Levels of a potential that changes its power in two dimensions, bounded by its classical partition function

In the continuum in two dimensions, H = −∇² + V(r) (ħ = 1, mass ½), with V(r) = 4(1 + r²)^(1/4). Bound the lowest level E for |m| = 0, 1, 2, 5, 6, 7 and 9, from integrals of the Boltzmann factor e^(−tV). Errors, in brackets, are relative to the kinetic energy.

Bounds are rounded outwards (lower ones down, upper ones up). Errors come from the printed numbers, unless stated otherwise.

Dividing out r^|m| makes each of these levels a ground state in D = 2 + 2|m| dimensions. There the classical partition function is Z = cJ/t^(D/2), with J = ∫r^(D−1) e^(−tV) dr and c = 2^(1−D)/Γ(D/2). Golden–Thompson gives e^(−tE) ≤ Z for every t (Symanzik's bound). One can instead bound the kinetic energy by the density's entropy (log-Sobolev), and then use Gibbs' variational principle. That raises the bound to E ≥ (D ln(e/2) − ln Z)/t, which is exact for an oscillator. For comparison, Hardy's inequality gives E ≥ min[V + 0.25(D − 2)²/r²]. From above, ψ = e^(−tV/2) has the energy ⟨V⟩ + 0.25t²⟨V′²⟩, where V′ = 2r/(1 + r²)^(3/4). Integrals are enclosed in interval arithmetic, and errors are measured from the middle of a validated node count's interval.

For m = 0, D = 2, c = 1/2 and 5.5568 < E < 5.5569, with a kinetic energy near 0.636.
- Symanzik, at t = 2: J ≈ 0.0001242 and ln Z ≈ −10.380, so E ≥ 5.190 (58%).
- Log-Sobolev, at t = 1.6: J ≈ 0.00085057, so tE is at least about 0.6137 + 8.2328, and E ≥ 5.529 (4.4%). Numerically, Gibbs' step causes 82% of the unrounded error.
- The trial state, at t = 1.6: ⟨V⟩ ≈ 4.9418 and ⟨V′²⟩ ≈ 1.10997, so E ≤ 5.653 (15%).

The log-Sobolev bound in the other sectors:
|m| | c | t | J | ln Z | lower
1 | 1/8 | 2 | 0.00014799 | −12.2841 | 6.755 (4.8%)
2 | 1/64 | 2.3 | 0.000082674 | −16.0582 | 7.782 (4.5%)
5 | 1/245760 | 3.1 | 0.00018417 | −27.8002 | 10.155 (3.5%)
6 | 1/5898240 | 3.4 | 0.00025782 | −32.4198 | 10.798 (3.2%)
7 | 1/165150720 | 3.6 | 0.00097705 | −36.1008 | 11.391 (2.9%)
9 | 1/190253629440 | 4.1 | 0.0076149 | −44.9591 | 12.462 (2.4%)

The other two lower bounds, the trial state's upper bound, and the true level with its uncertified kinetic energy:
|m| | Hardy | Symanzik | trial state | E between | ⟨T⟩
1 | 5.69 (105%) | 6.18 (59%) | 6.99 (17%) | 6.8058 and 6.8059 | 1.06
2 | 6.96 (65%) | 7.03 (60%) | 8.09 (18%) | 7.8438 and 7.8439 | 1.36
5 | 9.65 (29%) | 9.05 (60%) | 10.51 (15%) | 10.2225 and 10.2226 | 1.95
6 | 10.35 (25%) | 9.61 (60%) | 11.14 (13%) | 10.8639 and 10.8640 | 2.09
7 | 10.98 (21%) | 10.12 (60%) | 11.73 (12%) | 11.4552 and 11.4553 | 2.22
9 | 12.11 (17%) | 11.06 (60%) | 12.78 (11%) | 12.5212 and 12.5213 | 2.45

Hardy beats Symanzik for |m| = 5, 6, 7 and 9, but never beats log-Sobolev here.